Two strictly correlated electrons in a dot of 12 squares

In the continuous plane, the density ρ is constant on unit squares, listed with their lowest corners: A (1,0) 0.2, B (2,0) 0.7, C (3,0) 0.2, D (4,0) 0.1, E (0,1) 0.1, F (1,1) 0.1, G (2,1) 0.15, H (3,1) 0.1, J (0,2) 0.05, K (1,2) 0.1, L (2,2) 0.1, M (3,2) 0.1. Pairs at distance d repel with w = 1/d. V is the least mean repulsion of any plan, a joint distribution of the 2 positions with density ρ.

Bounds on V are rounded outwards (lower ones down, upper ones up). Gaps come from the printed numbers.

With ∫rρ = (4.9, 2.15) and ∫r²ρ ≈ 17.63, the mean d² of a pair is at most about 2(17.63 − 28.63/2) = 6.63, which would need a fixed centre of mass. As w is falling and convex in d², V ≥ 0.388.

A plan on cell centres becomes a continuous one, with the same distances, when all particles slide together across their cells. This one gives V ≤ 0.537:
probability | cells | d² | repulsion, rounded
0.15 | AC | 4 | 0.500
0.05 | AG | 2 | 0.707
0.05 | BD | 4 | 0.500
0.1 | BE | 5 | 0.447
0.1 | BF | 2 | 0.707
0.1 | BH | 2 | 0.707
0.05 | BJ | 8 | 0.354
0.1 | BK | 5 | 0.447
0.1 | BL | 4 | 0.500
0.1 | BM | 5 | 0.447
0.05 | CG | 2 | 0.707
0.05 | DG | 5 | 0.447

For a lower bound, take any plan and round each coordinate up or down at random, independently and without bias, to a mesh of spacing h. That adds a variance of h²/6 on average, so if w″ ≤ κ the repulsion rises by at most κh²/6 for each pair and axis, or κh²/3 in all. Lowering 1/d to (3c² − d²)/(2c³) for d < c makes κ = 2/c³. Whatever the plan, each cell's weight goes equally to its corners, giving node occupations m. So for any potential u on the nodes, the rounded plan costs at least the mesh bound, Σmu + min(repulsion − Σu), minimized over all their configurations. For h = 1 and c = 2.3, with an optimal u rounded:
y = 0, x = 1, 2, 3, 4, 5: m = 0.05, 0.225, 0.225, 0.075, 0.025; u = 0.169, 0.262, 0.245, 0.152, 0.022
y = 1, x = 0, 1, 2, 3, 4, 5: m = 0.025, 0.1, 0.2875, 0.2875, 0.1, 0.025; u = 0.056, 0.186, 0.334, 0.317, 0.186, 0.039
y = 2, x = 0, 1, 2, 3, 4: m = 0.0375, 0.0875, 0.1125, 0.1125, 0.05; u = 0.039, 0.147, 0.241, 0.223, 0.13
y = 3, x = 0, 1, 2, 3, 4: m = 0.0125, 0.0375, 0.05, 0.05, 0.025; u = 0, 0.071, 0.11, 0.093, 0.054
Rounded down, Σmu is 0.4484 and the minimum is −0.0400, with particles at (2, 1) and (3, 1).

Finer meshes, with upper bounds from sliding plans across cells of side h (the best of which stands for V in gap/V), give
h | nodes | c | mesh bound | κh²/3, rounded up | V ≥ | V ≤ | gap/V | time
1 | 21 | 2.3 | 0.408 | 0.055 | 0.353 | 0.537 | 40% | 0.02 s
1/2 | 65 | 2.1 | 0.436 | 0.018 | 0.418 | 0.469 | 11% | 0.02 s
1/3 | 133 | 2 | 0.4445 | 0.0093 | 0.4352 | 0.4622 | 5.9% | 0.04 s
1/4 | 225 | 2 | 0.4459 | 0.0053 | 0.4406 | 0.4585 | 3.9% | 0.08 s
1/6 | 481 | 1.9 | 0.4502 | 0.0027 | 0.4475 | 0.4564 | 2.0% | 0.4 s
1/8 | 833 | 1.8 | 0.4528 | 0.0018 | 0.4510 | 0.4556 | 1.0% | 1 s

Averages over the finest plan (uncertified):
one electron in | its partner's position | distance
A, around (1.5, 0.5) | (3.3, 1.0) | 2.0
B, around (2.5, 0.5) | (2.4, 1.9) | 2.3
C, around (3.5, 0.5) | (1.6, 1.0) | 2.0
D, around (4.5, 0.5) | (2.2, 0.9) | 2.3
E, around (0.5, 1.5) | (2.8, 0.8) | 2.4
F, around (1.5, 1.5) | (3.2, 0.3) | 2.1
G, around (2.5, 1.5) | (2.5, 0.1) | 1.9
H, around (3.5, 1.5) | (1.9, 0.3) | 2.1
J, around (0.5, 2.5) | (2.6, 0.8) | 2.7
K, around (1.5, 2.5) | (2.7, 0.4) | 2.4
L, around (2.5, 2.5) | (2.5, 0.3) | 2.3
M, around (3.5, 2.5) | (2.3, 0.5) | 2.4